Ground-state bootstrap of a soft mode with two components

On the whole of ℝ², with ħ = 1, H = ½(p_x² + p_y²) + V and
  V = −0.5(x² + y²) + (x² + y²)² + (x³ − 3xy²) − 3x².
Bound the ground energy E₀ on both sides.

Bounds, including derived ones, are rounded outwards (lower ones down, upper ones up). Widths and growth factors come from the printed numbers, and keep two significant digits.

Expanded, V = x⁴ + 2x²y² + y⁴ + x³ − 3xy² − 3.5x² − 0.5y². The ground state is invariant under y → −y. The partial derivatives of V are
  V_x = 4x³ + 4xy² + 3x² − 3y² − 7x
  V_y = 4x²y + 4y³ − 6xy − y
Stationarity, ⟨[H, O]⟩ = 0, gives
  O = xp_x: ⟨p_x²⟩ = 4⟨x⁴⟩ + 4⟨x²y²⟩ + 3⟨x³⟩ − 3⟨xy²⟩ − 7⟨x²⟩
  O = yp_y: ⟨p_y²⟩ = 4⟨x²y²⟩ + 4⟨y⁴⟩ − 6⟨xy²⟩ − ⟨y²⟩
  O = p_x: 4⟨x³⟩ + 4⟨xy²⟩ + 3⟨x²⟩ − 3⟨y²⟩ − 7⟨x⟩ = 0
So E₀ = ⟨ε⟩, with ε = 3x⁴ + 6x²y² + 3y⁴ + 2.5x³ − 7.5xy² − 7x² − y².

Every state has ⟨O†O⟩ ≥ 0, and the ground state also has ⟨O†[H, O]⟩ ≥ 0, as O cannot lower its energy. For O = ∂_x + W, with a polynomial W, these are ⟨P⟩ ≥ 0 and ⟨N⟩ ≥ 0, where
  P = xV_x + W² − W_x, N = ½V_xx − 2WV_x + 0.5|∇W|², and likewise in the other variables.

From below:
  O = ∂_x + 2.3 − 0.1x − 0.9x² − 1.4y²: P₁ = 4.81x⁴ + 6.52x²y² + 1.96y⁴ + 3.18x³ − 2.72xy² − 11.13x² − 6.44y² + 1.34x + 5.39
  O = ∂_y + 2.1y − 1.4xy: P₂ = 5.96x²y² + 4y⁴ − 11.88xy² + 3.41y² + 1.4x − 2.1
  ε − 0.49P₁ − 0.5P₂ + 0.02V_x = 0.6431x⁴ − 0.1748x²y² + 0.0396y⁴ + 1.0218x³ − 0.1472xy² − 1.4863x² + 0.3906y² − 1.4966x − 1.5911
This equals −3.01 + 0.15y² + vᵀGv, where the positive pivots of G's Gaussian elimination show that it is a sum of squares:
  v = (y², x², x, 1), G = [0.0396, −0.0874, −0.0736, 0.1203; −0.0874, 0.6431, 0.5109, −0.95; −0.0736, 0.5109, 0.4137, −0.7483; 0.1203, −0.95, −0.7483, 1.4189], pivots ≈ 0.040, 0.45, 0.0072, 0.0091
Hence E₀ ≥ −3.01.

From above:
  O = ∂_x + 2x: N₃ = −16x⁴ − 16x²y² − 12x³ + 12xy² + 34x² + 2y² + 3x − 1.5
  O = ∂_y + 2.8y: N₄ = −22.4x²y² − 22.4y⁴ + 33.6xy² + 2x² + 11.6y² − 3x + 3.42
  −ε − 0.2N₃ − 0.16N₄ − 0.08V_x = 0.2x⁴ + 0.784x²y² + 0.584y⁴ − 0.42x³ − 0.596xy² − 0.36x² − 1.016y² + 0.44x − 0.2472
This equals −1.1 + 0.19x²y² + vᵀGv:
  v = (y², x², x, 1), G = [0.584, 0.297, −0.298, −0.508; 0.297, 0.2, −0.21, −0.32; −0.298, −0.21, 0.28, 0.22; −0.508, −0.32, 0.22, 0.8528], pivots ≈ 0.58, 0.049, 0.058, 0.11
Hence E₀ ≤ 1.1.

Give weight 1 to x and y and weight 2 to each momentum. Both conditions, for all O up to a total weight, and stationarity, for products of two such O, form a semidefinite program in the moments. Its least and greatest ⟨H⟩ bound E₀, and its duals are checked exactly. The width between the bounds is relative to the zero-point energy, E₀ − min V ≈ 4.29.

constraints | free moments | lower | upper | width | seconds
⟨V⟩ with position moments only | 8 | −6.6993 | none | — | 0.01
weight 2, without ⟨O†[H, O]⟩ ≥ 0 | 7 | −2.92 | none | — | 0.01
weight 2 (8 operators) | 9 | −2.92 | 0.68 | 0.84 | 0.02
weight 3 (16 operators) | 19 | −2.441 | 0.18 | 0.61 | 0.04
weight 4 (30 operators) | 29 | −2.4098 | −0.61 | 0.42 | 0.1
weight 5 (50 operators) | 47 | −2.408684 | −2.4076 | 2.5×10⁻⁴ | 0.6
weight 6 (80 operators) | 64 | −2.40864389 | −2.40864280 | 2.5×10⁻⁷ | 3

Trial states give E₀ ≤ −2.383 (Hartree product) and E₀ ≤ −2.40864348 (44 oscillator states a variable). The bootstrap's upper bound passes the first at weight 5.

With constraints left out at weight 5, each bound's distance from the opposite end of the best interval, [−2.40864389, −2.40864348], grows by the factor in brackets:

restriction | lower | upper
momenta appear in no product | −2.4159 (×180) | 0.41 (×2700)
⟨O†O⟩ only without momenta | −2.40908 (×11) | −1.98 (×410)
⟨O†[H, O]⟩ ≥ 0 only to weight 4, stationarity kept | −2.4098 (×29) | −0.61 (×1700)
⟨O†O⟩ only to weight 4 | −2.40912 (×12) | −2.19 (×210)
no O of weight 5 acts on x | −2.4098 (×29) | −0.64 (×1700)

The same constraints bound other means. The further columns are uncertified.

mean of | certified at weight 5 | a loose optimum at weight 2, without ⟨O†[H, O]⟩ ≥ 0 | Hartree product state
x | [−1.54288, −1.54188] | −0.39 | −1.55
x² | [2.5278, 2.5292] | 1.93 | 2.54
y² | [0.11622, 0.11636] | 0.38 | 0.11
x²y² | [0.27623, 0.27645] | 0.47 | 0.29
x⁴ | [7.7207, 7.7253] | 4.70 | 7.75
p_x² | [1.8075, 1.8114] | 0.31 | 1.84

The covariance of x² and y² is in [−0.01807, −0.01733], so they are anticorrelated. O = y + 0.74xy + 0.18x²y + 0.01y³ has zero mean, ⟨O[H, O]⟩ ≤ 0.059 and ⟨O²⟩ ≥ 0.014, so E₁ − E₀ ≤ 4.215 (diagonalization gives 2.445). The harmonic approximation min V + ½Σω, with min V ≈ −6.699 and ω ≈ 4.39, 4.66, gives −2.174, which is provably too high.